Classical spins with compass terms on the fcc lattice, with J₁, J₂ and K₂

The infinite fcc lattice consists of the integer points (x, y, z) with x + y + z even, with metric R² = x² + y² + z². Each site has a classical unit vector S in three dimensions, and each pair of class 1 has the energy J₁ S·S′ and each pair of class 2 has the energy J₂ S·S′ + K₂(n·S)(n·S′). For the separation (x, y, z) from S to S′, n is the shortest integer vector along it.

class | R² | example | pairs per site
1 | 2 | (0,0,0) to (1,1,0) | 6
2 | 4 | (0,0,0) to (2,0,0) | 3

Bound the ground-state energy per site, E₀, for (J₁, J₂, K₂) = (2, 1, 3), (−2, 1, 3), (5, −2, 2) and (6, 3, −2).

Decimal bounds are rounded outwards (lower ones down, upper ones up). Gaps come from the printed bounds.

The Luttinger–Tisza method relaxes |S| = 1 on every site to ⟨|S|²⟩ = 1 on average. The energy is then a quadratic form in Fourier modes, so E₀ ≥ min λ(k), where λ is the lowest eigenvalue of Λ = ½ Σ M e^(ik·r), summed over the separations r, with M the matrix of a bond S·MS′. Here k·r = ux + vy + wz. The nonzero upper entries are
Λ(x,x) = 2J₁(cos u cos v + cos u cos w + cos v cos w) + J₂(cos 2u + cos 2v + cos 2w) + K₂ cos 2u
Λ(y,y) = 2J₁(cos u cos v + cos u cos w + cos v cos w) + J₂(cos 2u + cos 2v + cos 2w) + K₂ cos 2v
Λ(z,z) = 2J₁(cos u cos v + cos u cos w + cos v cos w) + J₂(cos 2u + cos 2v + cos 2w) + K₂ cos 2w

Symmetric points of the zone, with some exact eigenvalues, are:
k₁ = (0°, 0°, 0°): 6J₁ + 3J₂ + K₂ (×3)
k₂ = (180°, 0°, 0°): 3J₂ + K₂ − 2J₁ (×3)
k₃ = (180°, 90°, 0°): J₂ − 2J₁ − K₂, J₂ + K₂ − 2J₁ (×2)
k₄ = (90°, 90°, 90°): −3J₂ − K₂ (×3)

For (2, 1, 3), the largest singular value of M is 2 in class 1 and 4 in class 2, so term by term E₀ ≥ −6·2 − 3·4 = −24.
In floating point, λ = 18, 2, −6, −6 at the symmetric points. The least found is −6, at k₃ and k₄. A grid of N steps along each reciprocal period misses at most B(2π/N)²/8, where B sums bounds on Λ's second derivatives in those phases. With B = 36, the grids N = 8, 64, 256 (refined only where needed, in interval arithmetic) each have the least λ = −6, and so prove E₀ ≥ −8.8, −6.044, −6.0028, in 6 s.
Collinear spins with periods (1,0,1), (0,1,1), (1,1,−2), pointing along [0,1,0] at (0,0,0); [0,−1,0] at (2,0,0), have energies per site, coupling by coupling, of (0, −3, −3) and E = −6. So −6.0028 ≤ E₀ ≤ −6. Relative to the size of the upper bound, the gaps were 300% (terms) and 0.047% (Luttinger–Tisza, all from the grid and rounding).

For (−2, 1, 3), the largest singular value of M is 2 in class 1 and 4 in class 2, so term by term E₀ ≥ −6·2 − 3·4 = −24.
Here λ = −6, 10, 2, −6 at the symmetric points. The least found is −8, at k = (60°, 0°, 0°). With B = 36, the grids N = 8, 64, 8192 have the least λ = −7.6569, −7.9935, −8.0000, and so prove E₀ ≥ −10.5, −8.037, −8.0001, in 1 s. The eigenvector there is linearly polarized.
Coplanar spins, optimized in the 8-site cell with periods (1,0,1), (0,2,0), (4,0,−4) (directions not listed), have energies (−7.65685, 1, 0) and E ≤ −6.6568. Coplanar spins at azimuth k·r on the site at r, with k = (48.2°, −48.2°, 0°), all at polar angle 90° (as whenever none is given), turning right-handedly about (0,0,1) and averaged over a common phase, have energies (−7.1093, 0.7771, −0.3344) and E ≤ −6.6666. So −8.0001 ≤ E₀ ≤ −6.6666. The gaps were 260% (terms) and 20% (Luttinger–Tisza).

For (5, −2, 2), the largest singular value of M is 5 in class 1 and 2 in class 2, so term by term E₀ ≥ −6·5 − 3·2 = −36.
Here λ = 26, −14, −14, 4 at the symmetric points. The least found is −14, at k₂ and k₃. With B = 57, the grids N = 8, 64, 1024 each have the least λ = −14, and so prove E₀ ≥ −18.4, −14.069, −14.0003, in 7 s.
Collinear spins with periods (1,0,1), (1,0,−1), (0,2,0), pointing along [0,−1,0] at (0,0,0); [0,1,0] at (1,1,0), have energies (−10, −6, 2) and E = −14. So −14.0003 ≤ E₀ ≤ −14. The gaps were 157% (terms) and 0.0021% (Luttinger–Tisza, all from the grid and rounding).

For (6, 3, −2), the largest singular value of M is 6 in class 1 and 3 in class 2, so term by term E₀ ≥ −6·6 − 3·3 = −45.
Here λ = 43, −5, −11, −7 at the symmetric points. The least found is −11, at k₃. With B = 75, the grids N = 8, 64, 512 each have the least λ = −11, and so prove E₀ ≥ −16.8, −11.091, −11.0015, in 7 s.
Coplanar spins with periods (2,0,0), (0,2,0), (1,1,2), pointing along [1,0,0] at (0,0,0); [−1,0,0] at (1,1,0); [0,1,0] at (1,0,1); [0,−1,0] at (0,1,1), have energies (−12, 3, −2) and E = −11. So −11.0015 ≤ E₀ ≤ −11. The gaps were 309% (terms) and 0.014% (Luttinger–Tisza, all from the grid and rounding).